A band-filling lower bound for the Kondo lattice model on the anisotropic triangular lattice at n = 1

Spin-½ electrons move on an infinite two-dimensional lattice. Each site i also has a localized spin ½, labelled i′. The bond vectors, in the lattice basis, are of two types:
  α (sides): (1,0), (0,1), with t = 1
  β (one diagonal): (1,1), with t = 0.8
Each site has six bonds.

  H = −Σ_bonds t T_ij + Σ_sites J_K S_i·S_i′,

with T_ij = Σ_σ (c†_iσ c_jσ + h.c.), n_i = n_i↑ + n_i↓ and S_i the spin at i. Here J_K = 0.5. There is n = 1 electron per site, and e is the ground-state energy per site. How well does Pauli's principle for composite fermions bound e?

Bounds are rounded outwards (lower ones down, upper ones up). Gaps and percentages come from the printed numbers.

All sites are equivalent, so a ground state averaged over lattice symmetries and spin rotations has ⟨n_iσ⟩ = 1/2. Let F_i = (S_i′·σ)c_i, with σ the Pauli matrices, and y = S_i·S_i′. Summed over spin, c†F = 2y and F†F = (3/4)n_i − 2y. The mean anticommutators are 1 for c and 3/4 − 2⟨y⟩ for F, with no cross term, and ⟨y⟩ ≥ −3/4 makes the latter at most 9/4. For any μ and λ, H − (μ − 3λ/4)N is a quadratic form in (c, F), and each level ε of the hopping matrix gives it the block [[ε − μ, 0.125 + λ/2], [0.125 + λ/2, λ]]. Since 0 ≤ A†A ≤ {A, A†} for any sum A of these operators, the matching block of occupations lies between 0 and diag(1, 9/4). Its least energy f is the sum of the negative eigenvalues of that diagonal matrix times the form's block. They solve E² − τE + D = 0, with τ the product's trace and D its determinant. With both spins,
  e ≥ μ − 0.75λ + 2 avg f(ε),
where avg is the mean over the levels.

The band is ε = −2 cos k₁ − 2 cos k₂ − 1.6 cos(k₁ + k₂). Let w sum the products of t over the walks of j steps from the origin to each site. By j:
    1: 1 on (−1,0), (0,−1), (0,1), (1,0); 0.8 on (−1,−1), (1,1). Σw² = 5.28.
    2: 5.28 on (0,0); 2 on (−1,−1), (−1,1), (1,−1), (1,1); 1.6 on (−2,−1), (−1,−2), (−1,0), (0,−1), (0,1), (1,0), (1,2), (2,1); 1 on (−2,0), (0,−2), (0,2), (2,0); 0.64 on (−2,−2), (2,2). Σw² = 69.1776.
    3: 12.84 on 4 sites; 11.136 on (−1,−1), (1,1); 9.6 on (0,0); 4.92 on 4 sites; 4.8 on 8 sites; 3 on 4 sites; 2.4 on 4 sites; 1.92 on 4 sites; 1 on 4 sites; 0.512 on (−3,−3), (3,3). Σw² ≈ 1359.1.
    4: 69.1776 on (0,0); 47.04 on (−1,−1), (1,1); 44.544 on 4 sites; 39.36 on (−1,1), (1,−1); 34.944 on 4 sites; 27.52 on 4 sites; 22.9984 on (−2,−2), (2,2); 12.8 on 4 sites; 11.68 on 4 sites; 11.648 on 4 sites; 9.6 on 4 sites; 7.68 on (−3,−3), (3,3); 6 on (−2,2), (2,−2); 4 on 4 sites; 3.84 on 4 sites; 3.2 on 4 sites; 2.048 on 4 sites; 1 on 4 sites; 0.4096 on (−4,−4), (4,4). Σw² ≈ 31705.
The moment M_j = avg ε^j is (−1)^j w at the start, and M_2j = Σw². These and longer walks give M_1 = 0, M_2 = 5.28, M_3 = −9.6, M_4 = 69.1776, M_5 = −253.44, M_6 ≈ 1359.1, M_7 ≈ −6215.7 and M_8 ≈ 31705. Numbers marked ≈ are rounded from exact fractions, which the later steps use.

A site's |t| add up to 5.6, so x = ε/5.6 lies in [−1, 1], and any polynomial p(x) ≤ f there gives a bound. It suffices that p ≤ 0, p ≤ τ and p² − τp + D ≥ 0, which exact root isolation confirms. The mean of x^j is M_j/5.6^j, shown rounded where it is long.
  μ = 0, λ = 0: τ = ε, D = −9/256, p = −3.365x² + 2.8x − 0.598, and 0 + 2(−0.598 − 3.365 × 33/196) gives e ≥ −2.3292.
  μ = 0.9, λ = 0: τ = ε − 0.9, D = −9/256, p = −2.18x⁴ − 4.696x³ − 3.401x² + 4.644x − 1.008, and 0.9 + 2(−1.008 − 3.401 × 33/196 − 4.696 × (−0.054665) − 2.18 × 0.070342) gives e ≥ −2.0546.
  μ = 0.9, λ = 0: τ = ε − 0.9, D = −9/256, p = 2.682x⁶ + 4.444x⁵ − 1.183x⁴ − 5.932x³ − 3.771x² + 4.736x − 0.986, and 0.9 + 2(−0.986 − 3.771 × 33/196 − 5.932 × (−0.054665) − 1.183 × 0.070342 + 4.444 × (−0.046019) + 2.682 × 0.044068) gives e ≥ −2.0324.
For the last, with each entry rounded from its exact value:
ε | τ | D | roots | f | p
−5.6 | −6.500 | −0.035 | −6.505, 0.005 | −6.505 | −6.506
−4.2 | −5.100 | −0.035 | −5.107, 0.007 | −5.107 | −5.108
−2.8 | −3.700 | −0.035 | −3.709, 0.009 | −3.709 | −3.726
−1.4 | −2.300 | −0.035 | −2.315, 0.015 | −2.315 | −2.321
0 | −0.900 | −0.035 | −0.938, 0.038 | −0.938 | −0.986
1.4 | 0.500 | −0.035 | −0.063, 0.563 | −0.063 | −0.130
2.8 | 1.900 | −0.035 | −0.018, 1.918 | −0.018 | −0.195
4.2 | 3.300 | −0.035 | −0.011, 3.311 | −0.011 | −0.900
5.6 | 4.700 | −0.035 | −0.007, 4.707 | −0.007 | −0.010

Upper bounds come from trial states. Uncorrelated sites, filled at random so as to minimize just the on-site terms, have energy −0.375. A Fermi sea among frozen local spins (hardly any net spin) gives e ≤ −1.8588. Separate strips holding 11/15 of the bonds, in matrix-product states of bond dimension 50, give e ≤ −1.5874. A gap is the distance from a lower bound to −1.8588, relative to the energy −0.375 + 1.8588 = 1.4838 gained over the uncorrelated sites.

Higher degrees use longer walks:
highest degree allowed | μ | λ | lower bound | gap | seconds
2 | 0 | 0 | −2.3292 | 32% | 0.3
4 | 0.9 | 0 | −2.0546 | 13% | 0.2
6 | 0.9 | 0 | −2.0324 | 12% | 0.3
8 | 0.6 | 0.02 | −1.9580 | 6.7% | 0.3
12 | 0.73 | 0.02 | −1.9370 | 5.3% | 0.5
16 | 0.69 | 0.02 | −1.9276 | 4.6% | 0.7
24 | 0.68 | 0.01 | −1.9234 | 4.4% | 1

Bounding the two parts of H separately gives −1.8696 for the free band (at degree 24) and −0.375 for the on-site term, or −2.2446 together, a gap of 26%. The table's last row closes 83% of that. With λ = 0, which leaves out the identity for F†F, degree 24 gives −1.9329 in place of −1.9234.

Anderson's bound instead spreads one cell of H − μN over equivalent terms of an operator h on the sites 00 01 10 11, numbered from 1, and takes its lowest level over all particle numbers. Sites are named by position, so 10 is the site at (1,0). The best weights, at μ = 1.37, round to
  h = −2(T_12 + T_13 + T_24 + T_34)/4 − 0.8 T_14 + 0.48(S_1·S_1′ + S_4·S_4′)/2 + 0.02(S_2·S_2′ + S_3·S_3′)/2 − 1.36(n_1 + n_4)/2 − 0.01(n_2 + n_3)/2.
With 0, 1, 2, … electrons the lowest levels are about 0.00, −2.09, −3.979, −3.989, −3.990, −3.990, −3.76, −3.27, −2.74. The proved minimum gives e ≥ −3.9903 + 1.37 = −2.6203. A separate certificate, not shown, has less rounded coefficients, and its own minimum over all particle numbers gives −2.6202.
Below, n varies, and new upper bounds are from mean-field states.
n | separate parts | degree 24 | cluster | upper bound
1/4 | −1.2051 | −1.1225 | −1.4491 | −1.1073
1/2 | −1.9076 | −1.7399 | −2.8035 | −1.7133
3/4 | −2.2211 | −1.9726 | −2.9410 | −1.9307
1 | −2.2446 | −1.9234 | −2.6202 | −1.8588
The cluster never beats the degree-24 bound here.

Result: −1.9234 ≤ e ≤ −1.8588, a gap of 4.4%. The lower bound comes from band filling at degree 24, by a separate certificate that is not shown.